How low can the lattice energy of rigid-ion RbAgS be, over all crystal structures?

Ions are modelled as classical hard spheres with central point charges: Rb⁺ of radius 1.5 Å, Ag⁺ of radius 1.15 Å and S²⁻ of radius 1.85 Å. Two ions that don't overlap have the energy Z_i Z_j/r, with r in Å, so the unit is e²/(4πε₀ Å), about 14.4 eV. The radii only define a model, which needn't reproduce a real compound. Bound E₀, the infimum of the Ewald energy per formula unit over all periodic arrangements with the composition RbAgS, at any density and with any cell.

Bounds are rounded outwards (lower ones down, upper ones up), and the separate crystals' energies up. Gaps come from the printed bounds, as does the final percentage saved, which is rounded up.

Onsager spreads each charge over its ion's surface. By Newton's theorem no pair energy changes, and the total with the self-energies Z²/(2R) is a nonnegative field energy. So E₀ ≥ −(1/1.5 + 1/1.15 + 4/1.85)/2 ≈ −(0.6667 + 0.8696 + 2.1622)/2 ≥ −1.850. Shells of like sign may overlap, since that only lowers their repulsion. So the cations' shells can grow by δ if the anions' shrink by δ. The best δ solves 1/(1.5 + δ)² + 1/(1.15 + δ)² = 4/(1.85 − δ)², and δ = 0.01 gives E₀ ≥ −(1/1.51 + 1/1.16 + 4/1.84)/2 ≈ −(0.6623 + 0.8621 + 2.1739)/2 ≥ −1.850.

The contact distances are Rb–Rb 3, Rb–Ag 2.65, Rb–S 3.35, Ag–Ag 2.3, Ag–S 3, S–S 3.7, and the radius ratios are 0.81 and 0.62. Each structure type (or its antitype) below has its free parameters tuned within a range and is shrunk until ions touch. Only the nearest shells are listed.
type | S around Rb | S around Ag | touching, to 0.5% | volume (Å³) | E, at most
PbFCl (c/a = 1.85) | 5 at 3.35, 1 at 5.01 | 4 at 3.00, 8 at 5.41 | Rb–S, Ag–S | 84.9 | −1.5871
half-Heusler | 4 at 3.35, 12 at 6.41 | 4 at 3.35, 12 at 6.41 | Rb–S | 116 | −1.5041
The first is P4/nmm (origin choice 1) with a = 4.507 and c/a = 1.854, S at (0, 1/2, 0.237), Ag at (0, 0, 0), Rb at (0, 1/2, 0.638). Separate crystals, (1/2) Rb₂S (fluorite type, −1.5041 each) + (1/2) Ag₂S (fluorite type, −1.6795 each), give −1.5918, which is lower.
The PbFCl type lies 0.2629 above the better smearing bound. No shells overlap in it, so all of that is field energy.

More generally, replace each pair energy by a smooth h_ij(r) that is no larger beyond contact. If the matrix of Fourier transforms ĥ_ij(k) is positive semidefinite, the sum of h over all pairs and self-pairs is a sum of squares over k, so E₀ ≥ −[h_RbRb(0) + h_AgAg(0) + h_SS(0)]/2. A semidefinite program takes h_ij as a Gaussian-smoothed pair energy plus a polynomial in r² times a Gaussian, and interval arithmetic verifies it. Its dual is the relaxed optimum, a set of neighbour shells (uncertified, and counted only above 0.02 neighbours) that no crystal need have. Gaps are relative to the best lattice energy found.
method | S touching Rb | S touching Ag | h_RbRb(0), h_AgAg(0), h_SS(0) | lower bound | gap | seconds (per Gaussian width)
ionic radii | – | – | 0.667, 0.870, 2.162 | −1.850 | 16% | –
shifted radii | – | – | 0.6623, 0.8621, 2.1739 | −1.850 | 16% | –
degree 3 | 4.61 | 7 | 0.573, 0.737, 2.087 | −1.699 | 6.7% | 0.4
degree 7 | 4.61 | 6.33 | 0.57655, 0.75265, 1.99231 | −1.6608 | 4.3% | 0.7
degree 15 | 4.57 | 6.16 | 0.5771, 0.7532, 1.9839 | −1.6571 | 4.1% | 1.5
degree 23 | 4.57 | 6.16 | 0.577, 0.753, 1.984 | −1.6570 | 4.1% | 2.3
So −1.6570 ≤ E₀ ≤ −1.5918.

nearest shells | relaxed optimum | PbFCl type
Rb around Rb | 1.09 at 4.05, 6.68 at 5.90 | 4 at 3.93, 4 at 4.51
Ag around Rb | 5.85 at 3.55, 9.18 at 5.44 | 4 at 3.77, 4 at 5.79
S around Rb | 4.57 at 3.35, 10.7 at 6.10 | 5 at 3.35, 1 at 5.01
Ag around Ag | 4.75 at 3.06, 11.8 at 5.01 | 4 at 3.19, 4 at 4.51
S around Ag | 6.16 at 3.00, 15.1 at 5.66 | 4 at 3.00, 8 at 5.41
S around S | 12.1 at 4.64, 6.7 at 6.61 | 4 at 4.51, 4 at 5.08
Without the hard cores between like charges, the gap grows by less than a hundredth of itself.

So forming RbAgS from the separate crystals above can save at most 4.1% of their lattice energy.